Lower bounds from smaller clusters, for charges (+2, +2, −1, −1, −1) of masses (10, 5, 1.5, 1.5, 1) in a plane

Five point charges move in a continuous plane, with H = Σ pᵢ²/2mᵢ + Σᵢ<ⱼ qᵢqⱼ/rᵢⱼ and ħ = 1. Particles 1 to 5 have charges +2, +2, −1, −1, −1 and masses 10, 5, 1.5, 1.5, 1. E is the bottom of the spectrum, at zero total momentum, with identical particles symmetric in space. Labels such as 13 name groups of particles. Bound E by splitting H.

Bounds are rounded outwards (lower ones down, upper ones up), with each ν in the sums over pairs rounded down. Gaps, and percentages of them, come from the printed numbers.

If H is split into pieces, E is at least the sum of their ground energies. An attraction −g/r with kinetic energy νk²/2, where the momentum k is conjugate to the separation, has the ground energy −2g²/ν. An isolated pair has ν = 1/mᵢ + 1/mⱼ:
attracting pairs | g | ν | energy alone
13, 14 | 2 | 23/30 | −10.43
15 | 2 | 1.1 | −80/11
23, 24 | 2 | 13/15 | −9.231
25 | 2 | 1.2 | −20/3

Drop the repulsions (12, 34, 35, 45) and divide each particle's kinetic energy equally among its attractions. Rounded down, the pairs get ν₁₃ = ν₁₄ = 11/30; ν₁₅ = 8/15; ν₂₃ = ν₂₄ = 0.4; ν₂₅ = 17/30, so E ≥ −2[2 × 4/(11/30) + 4/(8/15) + 2 × 4/0.4 + 4/(17/30)] ≥ −112.755. Better, particle 1 gives 0.5 to 13 and 0.5 to 14; 2 gives 0.5 to 23 and 0.5 to 24; 3 gives 0.54 to 13 and 0.46 to 23; 4 gives 0.54 to 14 and 0.46 to 24; 5 gives 0.5 to 15 and 0.5 to 25. Then ν₁₃ = ν₁₄ = 0.41; ν₁₅ = ν₂₅ = 0.5; ν₂₃ = ν₂₄ = 0.4066, and E ≥ −2[2 × 4/0.41 + 2 × 4/0.5 + 2 × 4/0.4066] ≥ −110.376.

At zero total momentum p₁ can be eliminated, and any combination Σcₙpₙ with cⱼ − cᵢ = 1 (and c₁ = 0) is conjugate to the separation of i and j. A semidefinite program picks
k₁₃ = 0.297p₂ + p₃ + 0.165p₄ + 0.17p₅, ν₁₃ = 0.516
k₁₄ = 0.297p₂ + 0.165p₃ + p₄ + 0.17p₅, ν₁₄ = 0.516
k₁₅ = 0.186p₂ + 0.105p₃ + 0.105p₄ + p₅, ν₁₅ = 0.657
k₂₃ = −0.369p₂ + 0.631p₃ − 0.118p₄ − 0.118p₅, ν₂₃ = 0.545
k₂₄ = −0.369p₂ − 0.118p₃ + 0.631p₄ − 0.118p₅, ν₂₄ = 0.545
k₂₅ = −0.235p₂ − 0.074p₃ − 0.074p₄ + 0.765p₅, ν₂₅ = 0.678
To three decimals, Σνk² is 0.3p₂² + 0.766p₃² + 0.766p₄² + 1.099p₅² + 0.2p₂·p₃ + 0.2p₂·p₄ + 0.2p₂·p₅ + 0.2p₃·p₄ + 0.2p₃·p₅ + 0.2p₄·p₅, and twice the kinetic energy is 0.3p₂² + 0.767p₃² + 0.767p₄² + 1.1p₅² + 0.2p₂·p₃ + 0.2p₂·p₄ + 0.2p₂·p₅ + 0.2p₃·p₄ + 0.2p₃·p₅ + 0.2p₄·p₅. Unrounded, the latter minus the former is positive semidefinite. So E ≥ −2[2 × 4/0.516 + 4/0.657 + 2 × 4/0.545 + 4/0.678] ≥ −84.342.

A triple can also keep part of a repulsion. Each takes a positive part of the kinetic form, which fixes its three ν (rounded here, with their shares of the isolated values; the rest of each is spent in triples that lack that pair). Its energy is at least inf (hφ)/φ for its Hamiltonian h and any φ > 0 (Barta). Here log φ is a polynomial of 255 terms in compactified distances, and Bernstein expansions verify the infimum. With optimized shares:
134: potential −0.42/r₁₃ − 0.42/r₁₄ + 0.56/r₃₄, with ν₁₃ = 0.1262 (16%), ν₁₄ = 0.1262 (16%), ν₃₄ = 0.0332 (2.5%). Its pair 13 alone would have −2.796, and the triple is above −2.8325.
135 (and likewise 145): potential −0.36/r₁₃ − 0.43/r₁₅ + 0.5/r₃₅, with ν₁₃ = 0.1112 (15%), ν₁₅ = 0.1565 (14%), ν₃₅ = 0.0740 (4.4%). Its pair 15 alone would have −2.363, and the triple is above −2.4054.
234: potential −0.32/r₂₃ − 0.32/r₂₄ + 0.44/r₃₄, with ν₂₃ = 0.1082 (12%), ν₂₄ = 0.1082 (12%), ν₃₄ = 0.0167 (1.3%). Its pair 23 alone would have −1.893, and the triple is above −1.9129.
235 (and likewise 245): potential −0.34/r₂₃ − 0.42/r₂₅ + 0.5/r₃₅, with ν₂₃ = 0.1132 (13%), ν₂₅ = 0.1702 (14%), ν₃₅ = 0.0448 (2.7%). Its pair 25 alone would have −2.073, and the triple is above −2.1083.
123 (and likewise 124): potential −1.22/r₁₃ − 1.34/r₂₃ + 1.5/r₁₂, with ν₁₃ = 0.4766 (62%), ν₂₃ = 0.5493 (63%), ν₁₂ = 0.0230 (7.7%). Its pair 23 alone would have −6.538, and the triple is above −7.5443.
125: potential −1.14/r₁₅ − 1.16/r₂₅ + 1/r₁₂, with ν₁₅ = 0.6593 (60%), ν₂₅ = 0.6886 (57%), ν₁₂ = 0.0137 (4.6%). Its pair 15 alone would have −3.942, and the triple is above −5.7135.
So E ≥ −2.8325 − 2 × 2.4054 − 1.9129 − 2 × 2.1083 − 2 × 7.5443 − 5.7135 ≥ −34.575.

From above, 300 correlated Gaussians give E ≤ −26.259, in ball arithmetic. Relative to that energy:
pieces | E ≥ | gap | seconds
pairs, equal shares | −112.755 | 329% | –
pairs, tuned shares | −110.376 | 320% | –
pairs, mixed momenta | −84.342 | 221% | 0.04
triples | −34.575 | 32% | 320
Thus −34.575 ≤ E ≤ −26.259, from the row for triples. Triples close 86% of the gap that pairs leave.

The rest is uncertified. The triples' own trial energies add up to −34.167, so up to about 4.9% of their gap comes from bounding them, and the rest from the splitting. With the repulsions dropped, the best triples would give about −79.0. In the Gaussian state the repulsion is 14.0 (12), 4.53 (34) and 7.96 (35, 45), or 46% of the pairs' gap of 58.083. Each triple's mean in that state exceeds its bound. The last column is the loss, relative to |E|, of the best splitting without that triple and its copies.
triple | mean | excess, over all copies | loss without it
134 | −1.6762 | 1.1563 | 2.0%
135 (×2) | −1.4031 | 2.0046 | 4.8%
234 | −0.8217 | 1.0912 | 1.4%
235 (×2) | −0.9983 | 2.2200 | 5.0%
123 (×2) | −6.9349 | 1.2188 | 69%
125 | −5.0887 | 0.6248 | 10%

The relaxations' optimal ⟨1/r⟩, beside the Gaussian state's:
pairs | coupling | pairs' optimum | triples' optimum | Gaussians
12 | +4 | dropped | 3.4 | 3.49
13, 14 | −2 | 15.5 | 8.2 | 7.60
15 | −2 | 12.2 | 6.6 | 5.59
23, 24 | −2 | 14.7 | 7.5 | 6.63
25 | −2 | 11.8 | 6.3 | 5.43
34 | +1 | dropped | 2.3 | 4.53
35, 45 | +1 | dropped | 2.1 | 3.98